Barta bounds for the 4dπ level of NaF¹⁹⁺ at R = 0.8

An electron in ℝ³ has H = −½Δ − 11/r_A − 9/r_B in atomic units, with A and B fixed 0.8 apart. With ξ = (r_A+r_B)/0.8 and η = (r_B−r_A)/0.8, 4dπ is ρe^(iφ)f(ξ)g(η), in cylindrical ρ and φ, where f has one node and g has one node. We enclose its energy E without any integral.

Bounds are rounded outwards (lower ones down, upper ones up). Gaps come from the printed bounds.

For E = −(25/8)p², 2r_Ar_B(H−E) acts on fg as the sum of
X = −(ξ²−1)∂² − 4ξ∂ + p²(ξ²−1) − 16ξ and Y = −(1−η²)∂² + 4η∂ + p²(1−η²) − 1.6η.
X's second eigenvalue α and Y's second β grow with p and cancel at 4dπ, so α + β ≥ 0 at some p proves E ≥ −(25/8)p². Barta's inequality, applied between the nodes, keeps them within the ranges of Xf/f and Yg/g for trial functions with the right numbers of nodes. These ratios have poles unless Xf and Yg vanish at the nodes.

From below, take p = 1.957, t = (ξ−1)/(ξ+1) in [0,1), and f = (ξ+1)^(2.088) e^(−1.957ξ)h(t). Then Xf/f has the term (3.914×4.088 − 16)ξ ≥ 0.000432, and the rest is −12.3484 − 6.4477t − [t(1−t)²h″ + (2 − 5.652t − 4.176t²)h′]/h. Put h = (t−0.2992)exp(∫v dt) with v ≈ 0.2209, which makes Xf vanish at 0.2992. That makes the rest
−6.1057 − 0.3207t + 0.5782t² − 0.0488t³,
whose turning and end values are −6.1057 at t = 0, −6.1513 at 0.29 and −5.8970 at 1. Adding the ξ term's 0.000432, α ≥ −6.151.
Put g = (η−0.174)exp(∫v dη) with v = ℓ + (η−0.174)(0.554), where ℓ ≈ 0.3589 has the least degree that makes Yg vanish at 0.174. Then Yg/g = 3.8298 − 1.6η − 3.8298η² − (1−η²)(0.6229 + 0.2908η + 0.3069η²) + 4η(0.2625 + 0.554η) − (−3.0169 − 0.7177η − 1.108η²), the last bracket coming from differentiating the factor (η−0.174). That is
6.2238 − 0.1232η − 0.1899η² + 0.2908η³ + 0.3069η⁴,
whose turning and end values are 6.1733 at η = −1, 6.1699 at −0.93, 6.2395 at −0.24, 6.1690 at 0.45 and 6.5085 at 1. So β ≥ 6.169, α + β ≥ 0.018, and E ≥ −(25/8)(1.957)² ≥ −11.969. Here and below, coefficients are shown rounded, but each step and value uses the exact ones.

From above, take p = 1.94, and f = (ξ+1)^(2.12) e^(−1.94ξ)h(t). Then Xf/f has the term (3.88×4.12 − 16)ξ ≤ −0.0144, and the rest is −12.4656 − 6.6144t − [t(1−t)²h″ + (2 − 5.52t − 4.24t²)h′]/h. Put h = (t−0.303)exp(∫v dt) with v ≈ 0.2100, which makes Xf vanish at 0.303. That makes the rest
−6.2850 − 0.5464t + 0.5587t² − 0.0441t³,
whose turning and end values are −6.2850 at t = 0, −6.4242 at 0.52 and −6.3168 at 1. Adding the ξ term's −0.0144, α ≤ −6.299.
Put g = (η−0.16)exp(∫v dη) with v = ℓ + (η−0.16)(0.54), where ℓ ≈ 0.3284 has the least degree that makes Yg vanish at 0.16. Then Yg/g = 3.7636 − 1.6η − 3.7636η² − (1−η²)(0.5986 + 0.2614η + 0.2916η²) + 4η(0.2420 + 0.54η) − (−3.0251 − 0.6568η − 1.08η²)
= 6.1901 − 0.2365η − 0.2166η² + 0.2614η³ + 0.2916η⁴,
whose turning and end values are 6.2402 at η = −1, 6.2261 at −0.82, 6.2410 at −0.43, 6.0641 at 0.58 and 6.2899 at 1. So β ≤ 6.290, α + β ≤ −0.009, and E ≤ −(25/8)(1.94)² ≤ −11.76.

At p = 1.957, α's floor −6.151 becomes −8.22 with the node 0.2992 at 0.2892 and −6.88 with the node 0.2992 at 0.3092. At p = 1.957, β's floor 6.169 becomes 5.82 with the node 0.174 at 0.124, 5.69 with the node 0.174 at 0.224 and 3.57 without the coefficient 0.554. Without (ξ+1)^(2.088), Xf/f would fall like −8.172ξ and give no bound.

Tuning p, the nodes and the polynomials in the two exponents, of the listed degrees in t and η, gives these bounds on E. It starts from a fit to the finite-difference results below. The slack is how far the floors lie under α and β at the true p.
degrees | lower | upper | gap/(−E) | slack under α, β | time
1, 1 | −13.7 | −10.9 | 24% | 0.02, 2 | 90 ms
1, 2 | −11.96 | −11.80 | 1.3% | 0.02, 0.06 | 80 ms
2, 3 | −11.919 | −11.872 | 0.39% | 0.003, 0.02 | 80 ms
2, 4 | −11.9092 | −11.9037 | 0.046% | 0.003, 0.003 | 80 ms
3, 5 | −11.90588 | −11.90491 | 0.0081% | 2×10⁻⁵, 0.0008 | 90 ms
4, 7 | −11.905370 | −11.905345 | 0.00021% | 2×10⁻⁶, 1×10⁻⁵ | 0.1 s

Finite differences, uncertified, give E ≈ −11.9054 and α = −β ≈ −6.214, with f vanishing at t ≈ 0.301 and g vanishing at η ≈ 0.170.